Free energy of the spin-½ transverse-field Ising ferromagnet on the hyperhoneycomb lattice with two types of bond at T = 2

The infinite hyperhoneycomb lattice has sites A, B, C and D in each cell (x,y,z). With a bare letter meaning cell 0, the bonds of type 1 are the translates of A–B, A–B(0,−1,0), A–D(0,0,−1), C–D and C–D(−1,0,0); those of type 2 are the translates of B–C. Each site has Pauli matrices X, Y, Z, and H is the sum of −XᵢXⱼ over bonds of type 1, −(1/2) XᵢXⱼ over bonds of type 2 and −(1/2) Zᵢ over sites. Bound f = −T ln tr e^(−H/T) per site.

Bounds are rounded outwards (lower ones down, upper ones up). Gaps and their scale Δ come from the printed numbers, and Δ is rounded up.

Cover the lattice with copies of a tile of N sites. The product of their Gibbs states gives Nf ≤ −T ln tr e^(−H_tile/T) + ⟨cut bonds⟩ (Gibbs–Bogoliubov).

The tile 1 = C, 2 = D, 3 = A(0,0,1), 4 = B(0,0,1) has these levels.
even number of ↓: the characteristic polynomial has the factor E⁴ − 12E² + 3, and the levels are −3.427, −√3, −1, −0.505, 0.505, 1, √3, 3.427
odd number of ↓: −3.332, −1.827, −1.095, −0.600, 0.600, 1.095, 1.827, 3.332
With them unrounded, the trace is e^(1.71) + e^(1.67) + e^(0.91) + e^(0.87) + e^(0.55) + … ≈ 25.62, and the cut bonds average zero, so f ≤ −1.6216.

These are the bounds from the tiles found to keep the most squared coupling, with times that leave out that search.
N | bonds kept | f ≤ | time
4 | 3 of 6 | −1.6216 | <0.01 s
8 | 7 of 12 | −1.6506 | 0.01 s

Now order the sites by z, then y, then x, then letter. Give each a shield, a few earlier sites, and let h be its bonds to earlier sites plus its field. By strong subadditivity, f is at least the mean over sites of ⟨h⟩ − T[S(site and shield) − S(shield)]. Each term alone is at least −T ln λmax(R), where R is e^(−h/T) traced over the site.
A has the earlier neighbours B(0,−1,0), D(0,0,−1), and R has eigenvalues 2.063 (×2), 3.160 (×2). Its shield then grows by D(0,1,−1), D(−1,0,0).
B has the earlier neighbour A, and R = 2.321. Its shield then grows by D(0,1,−1), D(−1,0,0), D(0,2,−1).
C has the earlier neighbours B, D(−1,0,0), and R has eigenvalues 2.126 (×2), 2.658 (×2). Its shield then grows by D(0,−1,0), D(1,1,−1).
D has the earlier neighbour C, and R = 2.321. Its shield then grows by D(0,−1,0), D(1,1,−1), B(1,−1,0).
So −(1/2) ln(3.160 × 2.321 × 2.658 × 2.321) gives f ≥ −1.91. The Markov entropy decomposition instead minimizes that mean over density matrices that agree wherever their images under H's symmetries overlap, with shields grown to k sites. Its gap to the best tiling's f ≤ −1.6506 is given relative to Δ = 0.384, the most that the best lower bound lets f lie below −T ln 2.
k | unknown averages | f ≥ | gap/Δ | time
1 | 31 | −1.8703 | 57% | 0.1 s
2 | 54 | −1.8410 | 50% | 0.1 s
3 | 243 | −1.7957 | 38% | 0.3 s
4 | 966 | −1.7700 | 31% | 4 s

These are some uncertified averages in the density matrices that attain those bounds, with a dash where none of them holds the sites.
average | k = 1 | k = 2 | k = 4
⟨XX⟩ on A, B | 0.579 | 0.562 | 0.509
⟨XX⟩ on A, D(0,0,−1) | 0.582 | 0.580 | 0.497
⟨XX⟩ on B, C | 0.576 | 0.560 | 0.322
⟨Z⟩ on A | 0.171 | 0.169 | 0.186
⟨Z⟩ on B | 0.185 | 0.190 | 0.197
⟨XX⟩ on B(0,−1,0), D(0,0,−1) | 0.968 | 0.561 | 0.312
⟨XX⟩ on A, D(0,1,−1) | – | 0.971 | 0.313
⟨XX⟩ on B, D(−1,0,0) | 0.968 | 0.968 | 0.285
⟨XX⟩ on D, D(0,−1,0) | – | 0 | 0.225

With translations as the only lattice symmetry, k = 3 gives −1.7976. For comparison, the high-temperature series −T ln 2 − (25/32)T⁻¹ + (169/768)T⁻³ is no bound. It is set beside the bounds on f here.
T | k = 3 ≥ | tiles ≤ | series
8 | −5.645 | −5.615 | −5.642
4 | −2.975 | −2.910 | −2.964
2 | −1.796 | −1.650 | −1.749
1 | −1.452 | −1.151 | −1.254
1/2 | −1.422 | −1.011 | −0.149